A ring of 22 squares around 1/3 of a flux quantum

· · · A B C D · ·
· E F G ○ ○ H I J
K L ○ ○ ○ M N O ·
· P Q R S T U V ·

A flux f = 1/3 threads the hole ○, and the lettered unit squares are field-free, with Neumann walls. Bound the lowest eigenvalue λ₁ of the continuum magnetic Laplacian.

Bounds, including those on the difference between two levels, are rounded outwards (lower ones down, upper ones up). Gaps and that difference come from the printed bounds.

For an upper bound, let ψ have constant modulus, and let its phase change only across the strips from the hole to the outside: B, C, F, Q, R and S of length 1; AG, KL and MT of length 2; EFG, HIJ and MNO of length 3. They cross at right angles in F, G and M, and add like resistors, to Σ1/length = 17/2, so λ₁ ≤ (2π/3)²/(22×17/2) ≤ 0.0235.

From below, split ψ into its means on the squares and a remainder, which costs at least π². That gives 1/λ₁ ≤ 1/a + 1/π², where a is the lowest level of the squares' graph Laplacian, with the phase 2π/3 on PQ. Less 0.0131, that matrix has these Gaussian pivots:

square | neighbours | diagonal | pivot
A | B G | 1.9869 | 1.987
B | A C | 1.9869 | 1.484
C | B D | 1.9869 | 1.313
D | C H | 1.9869 | 1.225
E | F L | 1.9869 | 1.987
F | E G | 1.9869 | 1.484
G | A F | 1.9869 | 0.497
H | D I N | 2.9869 | 2.081
I | H J O | 2.9869 | 2.506
J | I | 0.9869 | 0.588
K | L | 0.9869 | 0.987
L | E K P | 2.9869 | 1.055
M | N T | 1.9869 | 1.987
N | H M O U | 3.9869 | 2.841
O | I N V | 2.9869 | 1.696
P | L Q | 1.9869 | 1.032
Q | P R | 1.9869 | 1.018
R | Q S | 1.9869 | 1.004
S | R T | 1.9869 | 0.991
T | M S U | 2.9869 | 1.376
U | N T V | 2.9869 | 1.410
V | O U | 1.9869 | 0.00052

All 22 are positive, so a > 0.0131 and λ₁ ≥ 0.0130. On Crouzeix–Raviart triangles of diameter h:

h | edges | Liu's bound | linear Ritz | gap/Ritz | time
1 | 151 | 0.0146 | 0.0182 | 20% | 30 ms
1/2 | 566 | 0.0155 | 0.0170 | 8.8% | 60 ms
1/4 | 2188 | 0.01591 | 0.01647 | 3.4% | 0.1 s
1/8 | 8600 | 0.01607 | 0.01630 | 1.4% | 0.5 s

Given Liu's bound on a higher level, Lehmann–Goerisch with quartic elements encloses two.

f | graph bound | given | λ₁ | λ₂ | strips' bound
1/12 | 0.000851 | λ₃ ≥ 0.224 | 0.001046 to 0.001047 | 0.1067 to 0.1068 | π²/6732 ≤ 0.00147
1/6 | 0.00338 | λ₃ ≥ 0.239 | 0.004166 to 0.004167 | 0.09574 to 0.09575 | π²/1683 ≤ 0.00587
1/4 | 0.00753 | λ₃ ≥ 0.258 | 0.009278 to 0.009280 | 0.08184 to 0.08185 | π²/748 ≤ 0.0132
1/3 | 0.0130 | λ₃ ≥ 0.278 | 0.01617 to 0.01618 | 0.06759 to 0.06760 | 4π²/1683 ≤ 0.0235
5/12 | 0.0193 | λ₃ ≥ 0.294 | 0.02415 to 0.02416 | 0.05487 to 0.05488 | 25π²/6732 ≤ 0.0367
1/2 | 0.0232 | λ₃ ≥ 0.301 | 0.02922 to 0.02923 | 0.04817 to 0.04818 | π²/187 ≤ 0.0528

At f = 1/2 they avoid crossing by 0.0189 to 0.0190, and the lower quartic state has these probabilities, in percent and uncertified:

   ·    ·    ·  1.6  2.8  4.7  6.3    ·    ·
   · <0.1  0.2  0.9    ○    ○  7.4  8.2  8.7
 0.2  0.3    ○    ○    ○  7.5  8.0  8.4    ·
   ·  0.8  1.8  3.4  5.3  7.1  8.0  8.4    ·